Relaxation rate of a facilitated spin chain with a softened constraint

In equilibrium the sites of an infinite chain independently hold 0 or 1, with probabilities 2/3 and 1/3. Site i is redrawn at rate 1 if at least one of the sets {i + 1} and {i + 3} holds only 1's, and at rate 1/10 otherwise. Bound the generator's gap Δ.

All bounds are rounded outwards (lower ones down, upper ones up). The percentage width comes from the printed bounds, as does the percentage after “at least”, which is rounded down.

Minus the generator is H = Σhᵢ, where hᵢ = g(1 − average over site i), and the rate g depends on the context, which is written with a dot for that site. Comparison with independent sites gives Δ ≥ 1/10.

On 2 free sites (in parentheses) between fixed ones, the nonzero blocks of H are
(00,01,10,11)000: [[2,−1,−1,0], [−2,12,0,−10], [−2,0,3,−1], [0,−20,−2,22]]/30, characteristic polynomial x(10x − 1)(50x² − 60x + 7), eigenvalues 0, 1/10, (6 − √22)/10, (6 + √22)/10
(00,01,10,11)001 (and 2 more with this spectrum): [[11,−10,−1,0], [−20,30,0,−10], [−2,0,12,−10], [0,−20,−20,40]]/30, characteristic polynomial x(x − 1)(10x² − 21x + 5), eigenvalues 0, (21 − √241)/20, 1, (21 + √241)/20
(00,01,10,11)010: [[11,−1,−10,0], [−2,12,0,−10], [−20,0,21,−1], [0,−20,−2,22]]/30, eigenvalues 0, 1/10, 1, 11/10
(00,01,10,11)011 (and 2 more with this spectrum): [[2,−1,−1,0], [−2,3,0,−1], [−2,0,3,−1], [0,−2,−2,4]]/3, eigenvalues 0, 1 (×2), 2

On 3 free sites, the slowest blocks of H are
(000,001,010,011,100,101,110,111)000: [[3,−1,−1,0,−1,0,0,0], [−2,13,0,−10,0,−1,0,0], [−2,0,13,−1,0,0,−10,0], [0,−20,−2,32,0,0,0,−10], [−2,0,0,0,4,−1,−1,0], [0,−2,0,0,−2,14,0,−10], [0,0,−20,0,−2,0,23,−1], [0,0,0,−20,0,−20,−2,42]]/30, characteristic polynomial x(10x − 1)(10x − 11)(50x² − 60x + 7)(500x³ − 1200x² + 505x − 51), eigenvalues 0, 1/10, (6 − √22)/10, 0.153, 0.351, …
(000,001,010,011,100,101,110,111)010: [[12,−1,−10,0,−1,0,0,0], [−2,13,0,−10,0,−1,0,0], [−20,0,31,−1,0,0,−10,0], [0,−20,−2,32,0,0,0,−10], [−2,0,0,0,13,−1,−10,0], [0,−2,0,0,−2,14,0,−10], [0,0,−20,0,−20,0,41,−1], [0,0,0,−20,0,−20,−2,42]]/30, characteristic polynomial x(10x − 1)(x − 1)(10x − 11)(10x² − 21x + 5)(50x² − 115x + 36), eigenvalues 0, 1/10, (21 − √241)/20, (23 − √241)/20, 1, …

Upper bounds. A test function Σₓe^(ikx)uₓ gives Δ ≤ f/S, its Dirichlet form over its variance, per site. Below, [w] is 1 where the string w occurs and 0 elsewhere. For u = [000000] at k = 0, f sums probability × rate × |change|² over one direction of each move that contributes: 00000(1→0)00000 0.00578 × 1/15 × 36; 00000(1→0)00001 0.00289 × 1/15 × 25; 00000(1→0)0001 256/59049 × 1/15 × 16; 00000(1→0)001 128/19683 × 2/3 × 9; 00000(1→0)010 128/19683 × 1/15 × 4; 00000(1→0)011 64/19683 × 2/3 × 4; 00000(1→0)1 32/2187 × 2/3 × 1; 10000(1→0)00000 0.00289 × 1/15 × 25; 10000(1→0)00001 0.00145 × 1/15 × 16; 10000(1→0)0001 128/59049 × 1/15 × 9; 10000(1→0)001 64/19683 × 2/3 × 4; 10000(1→0)010 64/19683 × 1/15 × 1; 10000(1→0)011 32/19683 × 2/3 × 1; 1000(1→0)00000 256/59049 × 1/15 × 16; 1000(1→0)00001 128/59049 × 1/15 × 9; 1000(1→0)0001 64/19683 × 1/15 × 4; 1000(1→0)001 32/6561 × 2/3 × 1; 100(1→0)00000 128/19683 × 1/15 × 9; 100(1→0)00001 64/19683 × 1/15 × 4; 100(1→0)0001 32/6561 × 1/15 × 1; 10(1→0)00000 64/6561 × 1/15 × 4; 10(1→0)00001 32/6561 × 1/15 × 1; 1(1→0)00000 32/2187 × 1/15 × 1. S is the Fourier sum of the covariances at all distances, and both come from unrounded values. The best few distinct bounds from each length of string, with k the best multiple of π/2 or π/3 for each u:
u | mean | covariance at distance 0, 1, … | k | S | f | Δ ≤
[0] | 2/3 | 2/9 | 0 | 2/9 | 2/15 | 3/5
[00] | 4/9 | 20/81, 8/81 | 0 | 4/9 | 92/405 | 23/45
[10] | 2/9 | 14/81, −4/81 | π | 22/81 | 58/405 | 29/55
[000] | 8/27 | 152/729, 80/729, 32/729 | 0 | 376/729 | 1016/3645 | 127/235
[100] | 4/27 | 92/729, −16/729, −16/729 | π/2 | 124/729 | 388/3645 | 97/155
[0000] | 16/81 | 1040/6561, 608/6561, 320/6561, 128/6561 | 0 | 3152/6561 | 1384/6561 | 173/394
[00000] | 32/243 | 0.114, 0.0704, 0.0412, 0.0217, … | 0 | 0.398 | 0.159 | 0.400
[000000] | 64/729 | 0.0801, 0.0508, 0.0313, 0.0183, … | 0 | 0.308 | 0.119 | 0.387
Optimizing u on 2, 3, 7, 9 sites (2, 4, 64, 256 parameters, 0.4 s) gives Δ ≤ 0.511, 0.506, 0.305, 0.299.

Lower bounds. Let εₘ be the least nonzero level of m consecutive terms with the worst fixed boundary. Terms more than 3 apart commute, so their products are ≥ 0, and ‖h‖ ≤ 1. Squaring the block and adding its translates, as Knabe did, then gives Δ ≥ (mεₘ − 3²)/(m − 3), which no length below makes positive. More flexibly, a semidefinite program makes Σᵢⱼhᵢhⱼ/(m − |i − j|) − γΣhᵢ/m + Y⊗1 − 1⊗Y ≥ 0 on the block, where Y acts on the excited states of m − 1 terms, within each class of strings that they connect. Over all translates Y cancels and only distant products are missing, so H² ≥ γH and Δ ≥ γ.
m | largest matrix | εₘ ≥ | that boundary | unknowns in Y | γ | seconds
4 | 16 | 1/10 | …000 | 224 | 0.0692 | 0.06
5 | 32 | 1/10 | …000 | 960 | 0.152 | 0.3
6 | 64 | 1/10 | …000 | 3968 | 0.216 | 11
7 | 128 | 0.099999 | …000 | – | not run | 0.06
8 | 256 | 0.099999 | …000 | – | not run | 0.3

What mattered at m = 5. Each version of that inequality is limited by a worst block state (uncertified), whose products at distance 0, 1, … add up to about the best γ, in units of its energy. With Y = 0 it has ≈0, 63, 11, 2, 24% of its energy on successive terms, whereas Y forces equal shares.
version | % of its energy in the leading contexts | products by distance | γ
Y = 0 | ·001: 49, ·000: 31, ·011: 6, ·100: 6, the rest: 8 | 0.686, −0.065, 0.072, −0.857, ≈0 | none
no products beyond distance 3 | ·000: 43, ·001: 28, ·100: 9, ·010: 6, the rest: 14 | 0.562, −0.119, 0.082, −0.413 | 0.112
full | ·000: 37, ·001: 30, ·100: 10, ·011: 7, the rest: 16 | 0.612, −0.120, 0.076, −0.442, 0.027 | 0.152

So 0.216 ≤ Δ ≤ 0.299, a width of 28% of the upper bound. The level ε₈ ≤ 0.100001, with ≈0, ≈0, ≈0, ≈0, ≈0, ≈0, ≈0, 100% of its energy on successive terms (averaged over its degenerate states), lies at least 53% below Δ: the ends put it inside the bulk gap.